Ground-state phase diagram of the Ising model on the compressed body-centred tetragonal lattice

The infinite compressed body-centred tetragonal lattice consists of the integer points (x, y, z) with all three coordinates even or all odd, with metric R² = 2x² + 2y² + z². Each site has a spin σ = ±1, and H = Σ J σᵢσⱼ − Σ h σᵢ, counting each pair once, with couplings labelled by symmetry class.

class | R² | example | pairs per site
1 | 4 | (0,0,0) to (0,0,2) | 1
2 | 5 | (0,0,0) to (1,1,1) | 4
5 | 13 | (0,0,0) to (1,1,3) | 4

Bound the ground-state energy per site, E₀, for all real J₁, J₂, J₅ and h.

With spatial averages M = ⟨σ⟩ and C = ⟨σᵢσⱼ⟩, the energy per site is E = −hM + J₁C₁ + 4J₂C₂ + 4J₅C₅. An inequality that holds in every state of a small cluster can be averaged over all the cluster's symmetry images. That makes it a linear constraint on these moments in any configuration, periodic or not. Below, a, b, c, … are the values on a cluster's sites, in order, and brackets give the classes of their pairs. A star marks the image under reversal of all spins.

On the pair a (0,0,0), b (1,1,3) [in class 5], L₁ = ⟨(1−a)(1−b)⟩ = 1 − 2M + C₅ ≥ 0.
On (0,0,0), (1,1,1) [in class 2], L₂ = ⟨(1−a)(1−b)⟩ = 1 − 2M + C₂ ≥ 0.
On (0,0,0), (0,0,2) [in class 1], L₃ = ⟨(1−a)(1−b)⟩ = 1 − 2M + C₁ ≥ 0.
On the triangle a (0,0,−2), b (0,0,0), c (1,1,1) [ab in class 1; bc in 2; ac in 5], ⟨(a−b+c)²⟩ = 3 − 2C₁ − 2C₂ + 2C₅ ≥ 1, as the sum is odd, so L₄ = 1 − C₁ − C₂ + C₅ ≥ 0.
On the sites of L₄, (b+c−a)² ≥ 1 gives L₅ = 1 − C₁ + C₂ − C₅ ≥ 0.
On (0,0,0), (1,1,1), (0,0,2) [ac in 1; ab, bc in 2], (a−b+c)² ≥ 1 gives L₆ = 1 + C₁ − 2C₂ ≥ 0.
On the sites of L₄, (a+b−c)² ≥ 1 gives L₇ = 1 + C₁ − C₂ − C₅ ≥ 0.
On the sites of L₄, (a+b+c)² ≥ 1 gives L₈ = 1 + C₁ + C₂ + C₅ ≥ 0.
On the sites of L₆, (a+b+c)² ≥ 1 gives L₉ = 1 + C₁ + 2C₂ ≥ 0.
On the parallelogram a (1,1,−1), b (0,0,0), c (1,1,1), d (0,0,2) [ac, bd in 1; ab, bc, cd in 2; ad in 5], ⟨(a+b+c+d−1)²⟩ = 5 − 8M + 4C₁ + 6C₂ + 2C₅ ≥ 1, so L₁₀ = 2 − 4M + 2C₁ + 3C₂ + C₅ ≥ 0.

These and their starred images enclose a polytope with 11 vertices, listed here up to reversal. As E is linear, its least value at a vertex bounds E₀ from below.

vertex | k with Lₖ = 0 | M | C₁ | C₂ | C₅ | E
I | 1, 2, 3, 4, 5, 6, 7 | 1 | 1 | 1 | 1 | J₁ + 4J₂ + 4J₅ − h
II | 1, 1*, 2, 2*, 4, 5, 8, 9, 10, 10* | 0 | 1 | −1 | −1 | J₁ − 4J₂ − 4J₅
III | 3, 3*, 6, 7, 8, 9, 10, 10* | 0 | −1 | 0 | 0 | −J₁
IV | 2, 3, 5, 7, 9, 10 | 1/3 | −1/3 | −1/3 | 1 | (12J₅ − J₁ − 4J₂ − h)/3
V | 1, 2, 3, 10 | 1/2 | 0 | 0 | 0 | −h/2
VI | 1, 3, 6, 8, 10 | 1/5 | −3/5 | 1/5 | −3/5 | (4J₂ − 3J₁ − 12J₅ − h)/5
VII | 1, 1*, 4, 6, 8 | 0 | −1/3 | 1/3 | −1 | (4J₂ − J₁ − 12J₅)/3

Periodic structures realize these:
I: σ = +1 everywhere.
II: σ = −1 only where x ≡ 0 mod 2 (2-site cell).
III: σ = −1 only where x − z ≡ 0 mod 4 (2-site cell).
IV: σ = −1 only where z ≡ 0 mod 3 (3-site cell).
V: σ = −1 only where z ≡ 0 mod 4 (4-site cell).
VI: σ = −1 only where z ≡ 0, 1 mod 5 (5-site cell).
VII: σ = −1 only where z ≡ 0, 1, 2 mod 6 (6-site cell).

As all 11 are realized, the bound is always exact. A realized vertex is a ground state wherever no adjacent vertex (in brackets) is lower, for example:
V: 2J₁ + 8J₂ + 8J₅ ≥ h (I), 2J₁ + h ≥ 8J₂ + 8J₅ (II), 24J₅ + h ≥ 2J₁ + 8J₂ (IV), 8J₂ + 3h ≥ 6J₁ + 24J₅ (VI).
VI: 2J₁ + 4J₂ + 8J₅ ≥ h (I), 8J₁ + h ≥ 24J₂ + 8J₅ (II), 12J₅ + h ≥ 2J₁ + 4J₂ (III), 6J₁ + 24J₅ ≥ 8J₂ + 3h (V), 4J₁ + 8J₂ + 3h ≥ 24J₅ (VII).
VII: 4J₁ + 8J₂ + 24J₅ ≥ 3h (I), 4J₁ + 8J₂ + 24J₅ + 3h ≥ 0 (I*), J₁ ≥ 4J₂ (II), 24J₅ ≥ 4J₁ + 8J₂ + 3h (VI), 24J₅ + 3h ≥ 4J₁ + 8J₂ (VI*).

The last table starts from the box in which each moment has its own range, and admits the Lₖ by cluster size. It counts the region's vertices and those that a structure realizes. The searches whose results were kept took 0.01 s, with candidate clusters and inequalities already listed.

inequalities | vertices | realized | relative volume
none | 16 | 2 | 12.3
up to 2 sites | 9 | 3 | 3.07
up to 3 sites | 11 | 9 | 1.05
up to 4 sites | 11 | 11 | 1.00